Ground-state phase diagram of the Ising model on the maple-leaf lattice

The infinite maple-leaf lattice consists of the integer points (x, y) with x + 3y not divisible by 7, with metric R² = x² + xy + y². Each site has a spin σ = ±1, and H = Σ J σᵢσⱼ, counting each pair once, with couplings labelled by symmetry class.

class | R² | example | pairs per site
1 | 1 | (1,0) to (2,0) | 1
1′ | 1 | (1,0) to (0,1) | 1
1″ | 1 | (0,1) to (1,1) | 1/2
2″ | 3 | (1,0) to (0,2) | 1/2

Bound the ground-state energy per site, E₀, for all real J₁, J₁′, J₁″ and J₂″.

With spatial averages C = ⟨σᵢσⱼ⟩, the energy per site is E = J₁C₁ + J₁′C₁′ + (1/2)J₁″C₁″ + (1/2)J₂″C₂″. An inequality that holds in every state of a small cluster can be averaged over all the cluster's symmetry images. That makes it a linear constraint on these moments in any configuration, periodic or not. Below, a, b, c, … are the values on a cluster's sites, in order, and brackets give the classes of their pairs.

On the triangle a (1,0), b (0,1), c (0,2) [bc in class 1; ab in 1′; ac in 2″], ⟨(a−b+c)²⟩ = 3 − 2C₁ − 2C₁′ + 2C₂″ ≥ 1, as the sum is odd, so L₁ = 1 − C₁ − C₁′ + C₂″ ≥ 0.
On the equilateral triangle a (1,0), b (0,1), c (1,1) [ac in 1; ab in 1′; bc in 1″], (b+c−a)² ≥ 1 gives L₂ = 1 − C₁ − C₁′ + C₁″ ≥ 0.
On the sites of L₂, (a+b−c)² ≥ 1 gives L₃ = 1 − C₁ + C₁′ − C₁″ ≥ 0.
On the sites of L₁, (a+b−c)² ≥ 1 gives L₄ = 1 − C₁ + C₁′ − C₂″ ≥ 0.
On the sites of L₂, (a−b+c)² ≥ 1 gives L₅ = 1 + C₁ − C₁′ − C₁″ ≥ 0.
On the sites of L₁, (b+c−a)² ≥ 1 gives L₆ = 1 + C₁ − C₁′ − C₂″ ≥ 0.
On the sites of L₁, (a+b+c)² ≥ 1 gives L₇ = 1 + C₁ + C₁′ + C₂″ ≥ 0.
On the sites of L₂, (a+b+c)² ≥ 1 gives L₈ = 1 + C₁ + C₁′ + C₁″ ≥ 0.
On (1,0), (2,0), (1,1) [all pairs in class 1], (a+b+c)² ≥ 1 gives L₉ = 1 + 3C₁ ≥ 0.

These enclose a polytope with 12 vertices. As E is linear, its least value at a vertex bounds E₀ from below.

vertex | k with Lₖ = 0 | C₁ | C₁′ | C₁″ | C₂″ | E
I | 1, 2, 3, 4, 5, 6 | 1 | 1 | 1 | 1 | (2J₁ + 2J₁′ + J₁″ + J₂″)/2
II | 1, 2, 3, 4, 7, 8 | 1 | −1 | −1 | −1 | (2J₁ − 2J₁′ − J₁″ − J₂″)/2
III | 1, 2, 7, 8, 9 | −1/3 | 1/3 | −1 | −1 | (2J₁′ − 2J₁ − 3J₁″ − 3J₂″)/6
IV | 3, 4, 5, 6, 9 | −1/3 | −1/3 | 1 | 1 | (3J₁″ + 3J₂″ − 2J₁ − 2J₁′)/6
V | 1, 2, 5, 6, 9 | −1/3 | 1 | −1/3 | −1/3 | (6J₁′ − 2J₁ − J₁″ − J₂″)/6
VI | 1, 5, 7, 9 | −1/3 | 1/3 | 1/3 | −1 | (2J₁′ + J₁″ − 2J₁ − 3J₂″)/6
VII | 2, 6, 8, 9 | −1/3 | 1/3 | −1 | 1/3 | (2J₁′ + J₂″ − 2J₁ − 3J₁″)/6
VIII | 3, 5, 7, 9 | −1/3 | −1/3 | 1 | −1/3 | (3J₁″ − 2J₁ − 2J₁′ − J₂″)/6
IX | 4, 6, 8, 9 | −1/3 | −1/3 | −1/3 | 1 | (3J₂″ − 2J₁ − 2J₁′ − J₁″)/6
X | 3, 4, 7, 8, 9 | −1/3 | −1 | 1/3 | 1/3 | (J₁″ + J₂″ − 2J₁ − 6J₁′)/6
XI | 1, 3, 5, 7 | 0 | 0 | 1 | −1 | (J₁″ − J₂″)/2
XII | 2, 4, 6, 8 | 0 | 0 | −1 | 1 | (J₂″ − J₁″)/2

Periodic structures realize these:
I: σ = +1 everywhere.
II: σ = −1 only where 2x − y ≡ 3, 5, 6 mod 7 (6-site cell).
III: σ = −1 only where 2x − y ≡ 2, 3, 6 mod 7 (6-site cell).
IV: σ = −1 only where 2x − y ≡ 1, 6 mod 7 (6-site cell).
V: σ = −1 only where 2x − y ≡ 1, 2, 3, 11, 12, 13 mod 14 (12-site cell).
VI: σ = −1 only where 2x − y ≡ 1, 3, 9, 11, 12, 13 mod 14 (12-site cell).
VII: σ = −1 only where 2x − y ≡ 1, 2, 3, 6, 11, 12 mod 14 (12-site cell).
VIII: σ = −1 only where 2x − y ≡ 1, 3, 4, 9, 12, 13 mod 14 (12-site cell).
IX: σ = −1 only where 2x − y ≡ 1, 5, 6, 9, 10, 11 mod 14 (12-site cell).
X: σ = −1 only where 2x − y ≡ 1, 2, 5, 6, 10, 11 mod 14 (12-site cell).
XI: σ = −1 only at (1,−1), (−3,0), (−1,0), (0,1), (1,1), (5,1), (0,2), (3,2), (4,2), (0,3), (0,4), (0,5), with periods (6,−2), (2,4) (24-site cell).
XII: σ = −1 only at (−3,0), (1,0), (4,0), (−1,1), (0,1), (2,1), (3,1), (0,2), (3,2), (1,3), (0,4), (0,5), with periods (6,−2), (2,4) (24-site cell).

As all 12 are realized, the bound is always exact. A realized vertex is a ground state wherever no adjacent vertex (in brackets) is lower, for example:
X: 2J₁ ≥ J₁″ + J₂″ (II), 2J₁′ ≥ J₁″ + J₂″ (III), 2J₁′ + J₁″ + J₂″ ≥ 0 (IV), 2J₁′ + J₁″ ≥ J₂″ (VIII), 2J₁′ + J₂″ ≥ J₁″ (IX).
XI: J₁ + J₁′ + J₂″ ≥ 0 (I), J₁ ≥ J₁′ + J₁″ (II), J₁′ ≥ J₁ + J₁″ (VI), J₂″ ≥ J₁ + J₁′ (VIII).
XII: J₁ + J₁′ + J₁″ ≥ 0 (I), J₁ ≥ J₁′ + J₂″ (II), J₁′ ≥ J₁ + J₂″ (VII), J₁″ ≥ J₁ + J₁′ (IX).

The last table starts from the box in which each moment has its own range, and admits the Lₖ by cluster size. It counts the region's vertices and those that a structure realizes. The searches whose results were kept took 0.3 s.

inequalities | vertices | realized | relative volume
none | 16 | 2 | 7.48
up to 3 sites | 12 | 12 | 1.00